Moment hierarchy for the spin-1/2 Heisenberg model on the simplex-decorated diamond lattice, J = (1, 1)

Spins 1/2 sit on the infinite diamond lattice with every site replaced by a fully connected group of sites, one for each of its bonds. Its 3D cell has eight sites (A1 to A8), and A4(1,0,0) is A4 shifted by (1,0,0) cells. Each cell's 16 bonds form two symmetry classes:
class 1, J₁ = 1: A1–A2, A1–A6, A1–A8, A2–A6, A2–A8, A3–A4, A3–A5, A3–A7, A4–A5, A4–A7, A5–A7, A6–A8 (making tetrahedra)
class 2, J₂ = 1: A1–A3, A2–A4(1,0,0), A5–A8(0,0,1), A6–A7(0,1,0) (making dimers)
H = Σ J Sᵢ·Sⱼ counts each bond once, with ħ = 1. Bound the ground-state energy per site, e.

Bounds and proved ranges are rounded outwards (lower ends down, upper ends up), and a tiny safety margin can shift even round values. Gaps and percentages come from the printed numbers.

Let c₁, c₂ be the means of ⟨S·S⟩ over each class. Then e = 1.5 c₁ + 0.5 c₂. Squares give a first bound. Their four-spin terms cancel by S×S = iS, and an unbonded pair is given its extreme S·S.
Let S be A1's spin, and L₁ the sum over A2, A6, A8 and L₂ the spin of A3. For U = −1.98 S − 0.38 L₁ − 0.48 L₂ + iS×(0.75 L₁ + L₂) and V = 0.99 + S·(0.75 L₁ + L₂),
  0 ≤ U†·U + V² = 3.9204 + 4.8273 S·L₁ + 5.8808 S·L₂ + 0.566275 L₁² + 1.4898 L₁·L₂ + 0.9804 L₂².
On average S·L₁ = 3c₁, S·L₂ = c₂, L₁² = 2.25 + 6c₁, L₁·L₂ ≤ 0.75 and L₂² = 0.75, so 17.87955 c₁ + 5.8808 c₂ ≥ −1127547/160000.
Multiplying by 0.08389 gives e ≥ −0.59119 + R, with the remainder R = 0.00009 c₁ + 0.00666 c₂ (rounded away from zero). Since c₁ ≥ −3/4 and c₂ ≥ −3/4, R ≥ −0.00507. So e ≥ −0.5963.

Any state bounds e from above. These repeat a unit along the given cell vectors, perhaps with commuting or disjoint gates on top, so that interval arithmetic can evaluate them on the infinite lattice.
optimized unit | repeated by | e ≤
eight unentangled spins | (1,0,0) (0,1,0) (0,0,1) | −0.25 + 10⁻⁶
eight spins with 16 commuting gates exp(−iθSᶻSᶻ), one a bond, in local axes | (1,0,0) (0,1,0) (0,0,1) | −0.4203
one 16-site cluster | (1,0,0) (1,−1,1) (0,1,1) | −0.4050
one 16-site cluster joined by four 4-site gates | (1,0,0) (1,−1,1) (0,1,1) | −0.4509

The matrix ⟨P†Q⟩ over any list of operators is positive semidefinite in every state. A ground state averaged over symmetries keeps its energy, so entries can be equated under translations and 48 point operations, and many vanish or coincide by spin symmetries and time reversal. Optimizing over the remaining entries, or moments, is a semidefinite program, whose dual certificate is verified in interval arithmetic. The list is centred on A1, with 1 included, and reach is the sum of an operator's sites' distances from the centre, in bonds. For example, with A1, A2, A3 as sites 0 to 2, the matrix's real part, summed over components, includes
P \ Q | S₀ | S₁ | S₂ | iS₀×S₁ | iS₀×S₂
S₀ | 3/4 | c₁ | c₂ | −c₁ | −c₂
S₁ | c₁ | 3/4 | ⟨S₁·S₂⟩ | c₁ | 0
S₂ | c₂ | ⟨S₁·S₂⟩ | 3/4 | 0 | c₂
iS₀×S₁ | −c₁ | c₁ | 0 | 3/8 − (1/2)c₁ | (1/2)⟨S₁·S₂⟩
iS₀×S₂ | −c₂ | 0 | c₂ | (1/2)⟨S₁·S₂⟩ | 3/8 − (1/2)c₂

rung | operators added (how many) | moments | e ≥ | relative gap to −0.4509 | uncertified c₁, c₂ | seconds
1 | Sᵢ to reach 1 (5) | 3 | −0.7501 | 66% | −0.25, −0.75 | <0.1
2 | Sᵢ to reach 6 (125) | 106 | −0.7501 | 66% | −0.25, −0.75 | 0.1
3 | Sᵢ·Sⱼ on bonds to reach 10 (127) | 272 | −0.6081 | 35% | −0.20, −0.61 | 0.7
4 | Sᵢ×Sⱼ on bonds to reach 8 (64) | 432 | −0.5061 | 12% | −0.17, −0.52 | 1
5 | rank-2 SᵢSⱼ on bonds to reach 8 (64) | 432 | −0.5061 | 12% | −0.17, −0.52 | 1
6 | products of spins two steps apart to reach 5 (99) | 897 | −0.5057 | 12% | −0.17, −0.51 | 2
7 | three-spin products to reach 4 (76) | 1308 | −0.4949 | 9.8% | −0.15, −0.54 | 4
8 | Sᵢ·Sⱼ on bonds to reach 14 (325); Sᵢ×Sⱼ on bonds to reach 12 (214); rank-2 SᵢSⱼ on bonds to reach 14 (325); products of spins two steps apart to reach 6 (153); three-spin products to reach 7 (164) | 4159 | −0.4933 | 9.4% | −0.15, −0.54 | 96
Rank 2 is the symmetric traceless part of the tensor product, and pairs two steps apart get all three products. Three-spin products live on connected triples, as Sᵢ(Sⱼ·Sₖ) and Sᵢ·(Sⱼ×Sₖ).

Starting from rung 7's −0.4949, each group of operators is either dropped or extended by one shell, and the extensions' gains were used to choose rung 8:
operators | e ≥ if dropped | next reach (how many) | moments | e ≥ if extended
Sᵢ | −0.4970 | 7 (185) | 1524 | −0.4949
Sᵢ·Sⱼ on bonds | −0.4952 | 11 (181) | 1452 | −0.4948
Sᵢ×Sⱼ on bonds | −0.4982 | 9 (100) | 1506 | −0.4942
rank-2 SᵢSⱼ on bonds | −0.4949 | 9 (100) | 1506 | −0.4949
products of spins two steps apart | −0.4952 | 6 (153) | 1541 | −0.4948
three-spin products | −0.5057 | 5 (88) | 1433 | −0.4946
Dropping three-spin products costs most, 0.0108 or 25% of that rung's gap. Of the extensions that were run, that of Sᵢ×Sⱼ on bonds gains most, 0.0007 or 1.6% of that rung's gap. Adding Sᵢ·Sⱼ on bonds gained 0.142 at first, but only 0.0003 of that is lost by dropping them now.

Rung 8 raises the −0.5963 worked out above to −0.4933, with a separate certificate that isn't printed. So −0.4933 ≤ e ≤ −0.4509, which is 0.2009 to 0.2433 below the unentangled state's −0.25. Diagonalizing 16 sites with periods (1,0,0) (1,−1,1) (0,1,1) gives an uncertified −0.5097, which the lower bound rules out for the infinite lattice. Minimizing and maximizing a mean under rung 7 and e ≤ −0.4509 bounds it too.
symmetry-averaged mean | rung 8, uncertified | best trial state | proved range
c₁ | −0.149 | −0.129 | −0.226 to −0.061
c₂ | −0.541 | −0.516 | −0.718 to −0.225
S·S on A1–A4 (2 steps) | 0.086 | not run | 0.023 to 0.110
S·S on A1–A2(−1,0,0) (3 steps) | −0.091 | not run | −0.162 to 0.138
S·S on A1–A4(0,1,0) (3 steps) | −0.016 | not run | −0.165 to 0.135
S·S on A1–A2(0,−1,0) (4 steps) | 0.016 | not run | −0.133 to 0.140
S·S on A1–A1(1,0,0) (4 steps) | 0.030 | not run | not run

At other values of the spin S, rung 7 and a state with commuting gates, its repeating unit and angles chosen afresh for each row, give these bounds, beside the rung's uncertified means, all divided by S²:
S | e/S² ≥ | e/S² ≤ | relative gap | c₁ | c₂ | S·S on A1–A4
1 | −1.5092 | −1.3165 | 15% | −0.49 | −1.54 | 0.33
3/2 | −1.3399 | −1.2059 | 11% | −0.44 | −1.35 | 0.33
2 | −1.2551 | −1.1524 | 8.9% | −0.42 | −1.26 | 0.33
5/2 | −1.2043 | −1.1209 | 7.4% | −0.40 | −1.21 | 0.33
3 | −1.1704 | −1.1002 | 6.4% | −0.39 | −1.17 | 0.33